Low levels of a rounded cone, bounded by tangent power laws

In the continuum in three dimensions, H = −∇² + V(r) (ħ = 1, mass ½), with V(r) = √(1 + r²). A level (n,ℓ) has n radial nodes and angular momentum ℓ. Bound (0,0), (0,1), (1,0), (0,2), (1,1), (0,3), (2,0), (0,4) and (1,3), with errors relative to each level's kinetic energy.

Bounds are rounded outwards (lower ones down, upper ones up). Errors and gaps come from the printed numbers.

Here V′ = r/√(1 + r²) is positive, and V″ = 1/(1 + r²)^(3/2). If V is a convex function of h(r), each tangent c + a h lies below V and bounds every level from below, by min–max. Concavity gives upper bounds. Any contact radius t is valid. The tables round the best t, and give the tangent's a and c, the level in the potential a h, and the bound that results. Errors are measured from the middle of the node count's intervals, in the last table.

For h = −1/r, rV″ + 2V′ = r(3 + 2r²)/(1 + r²)^(3/2) is positive, so V is convex in h. Then a = t³/√(1 + t²) and c = (1 + 2t²)/√(1 + t²). The Coulomb levels give E ≥ c − 0.25a²/N², with N = n + ℓ + 1. This is best where t³V′ = t⁴/√(1 + t²) equals 2N².
level | N | t | a | c | level of a h | lower | error
(0,0) | 1 | 1.35 | 1.4645 | 2.7648 | −0.5362 | 2.228 | 62%
(0,1) | 2 | 2.1 | 3.982 | 4.222 | −0.991 | 3.23 | 34%
(1,0) | 2 | 2.1 | 3.982 | 4.222 | −0.991 | 3.23 | 84%
(0,2) | 3 | 2.7 | 6.836 | 5.411 | −1.298 | 4.11 | 24%
(1,1) | 3 | 2.7 | 6.836 | 5.411 | −1.298 | 4.11 | 61%
(0,3) | 4 | 3.2 | 9.774 | 6.407 | −1.493 | 4.91 | 18%
(2,0) | 3 | 2.7 | 6.836 | 5.411 | −1.298 | 4.11 | 89%
(0,4) | 5 | 3.7 | 13.216 | 7.405 | −1.747 | 5.65 | 15%
(1,3) | 5 | 3.7 | 13.216 | 7.405 | −1.747 | 5.65 | 39%

For h = r², rV″ − V′ = −r³/(1 + r²)^(3/2) is negative, so V is concave in h. Then a = 0.5/√(1 + t²) and c = 0.5(2 + t²)/√(1 + t²). The oscillator gives E ≤ c + M√a, with M = 4n + 2ℓ + 3. This is best where t³V′ = t⁴/√(1 + t²) equals 0.5M².
level | M | t | a | c | level of a h | upper | error
(0,0) | 3 | 1.73 | 0.25022217 | 1.2493343 | 1.5006664 | 2.751 | 12%
(0,1) | 5 | 2.4 | 0.192308 | 1.4923 | 2.1926 | 3.685 | 8.7%
(1,0) | 7 | 3 | 0.1581 | 1.739 | 2.783 | 4.53 | 16%
(0,2) | 7 | 3 | 0.15811 | 1.7393 | 2.7834 | 4.523 | 6.7%
(1,1) | 9 | 3.5 | 0.1374 | 1.957 | 3.336 | 5.30 | 15%
(0,3) | 9 | 3.5 | 0.13736 | 1.9574 | 3.3356 | 5.293 | 5.4%
(2,0) | 11 | 4 | 0.1213 | 2.183 | 3.831 | 6.02 | 17%
(0,4) | 11 | 4 | 0.12127 | 2.1828 | 3.8306 | 6.014 | 4.6%
(1,3) | 13 | 4.4 | 0.1108 | 2.367 | 4.327 | 6.70 | 11%

For h = r, V″ = 1/(1 + r²)^(3/2) is positive, so V is convex in h. Then a = t/√(1 + t²) and c = 1/√(1 + t²). By scaling, E ≥ c + ε a^(2/3), where ε is a node-count bound for −∇² + r.
level | ε | t | a | c | level of a h | lower | error
(0,0) | 2.3381 | 1.64 | 0.85380 | 0.5206 | 2.1043 | 2.624 | 5.7%
(0,1) | 3.3612 | 2.3 | 0.91707 | 0.3987 | 3.1727 | 3.571 | 2.1%
(1,0) | 4.0879 | 2.8 | 0.94174 | 0.3363 | 3.9275 | 4.263 | 4.3%
(0,2) | 4.2481 | 2.9 | 0.94537 | 0.3260 | 4.0919 | 4.417 | 1.1%
(1,1) | 4.8844 | 3.3 | 0.95702 | 0.2900 | 4.7434 | 5.033 | 2.4%
(0,3) | 5.0509 | 3.4 | 0.9593655 | 0.282166 | 4.913129 | 5.1952 | 0.56%
(2,0) | 5.5205 | 3.7 | 0.96536 | 0.2609 | 5.3923 | 5.653 | 3.0%
(0,4) | 5.7944 | 3.9 | 0.968664 | 0.24838 | 5.67271 | 5.9210 | 0.36%
(1,3) | 6.3321 | 4.3 | 0.97401 | 0.2265 | 6.2219 | 6.448 | 0.94%

A validated node count gives the true levels. They are shown with the gap between the best bounds above, the uncertified kinetic energy and mean radius, and the local power 1 + rV″/V′ there:
level | E between | envelope gap | ⟨T⟩ | ⟨r⟩ | power
(0,0) | 2.6640 and 2.6641 | 18% | 0.702 | 1.64 | 1.27
(0,1) | 3.5928 and 3.5929 | 11% | 1.06 | 2.31 | 1.16
(1,0) | 4.3182 and 4.3183 | 21% | 1.30 | 2.79 | 1.11
(0,2) | 4.4313 and 4.4314 | 7.8% | 1.36 | 2.89 | 1.11
(1,1) | 5.0701 and 5.0702 | 17% | 1.58 | 3.31 | 1.08
(0,3) | 5.20439 and 5.20440 | 6.0% | 1.64 | 3.42 | 1.08
(2,0) | 5.7074 and 5.7075 | 21% | 1.79 | 3.73 | 1.07
(0,4) | 5.92771 and 5.92772 | 4.9% | 1.89 | 3.91 | 1.06
(1,3) | 6.4674 and 6.4675 | 12% | 2.07 | 4.26 | 1.05

Of the eight steps between these levels in order of energy, the envelopes prove (0,0) < (0,1), (0,1) < (1,0), (0,2) < (1,1), (0,3) < (2,0) and (0,4) < (1,3). Convexity in −1/r itself (Baumgartner–Grosse–Martin) puts (1,0) above (0,1), (1,1) above (0,2), (2,0) above (1,1) and (1,3) above (0,4), in fact by 0.73, 0.64, 0.64 and 0.54. Concavity in r² puts (1,0) below (0,2) and (1,1) below (0,3), in fact by 0.11 and 0.13.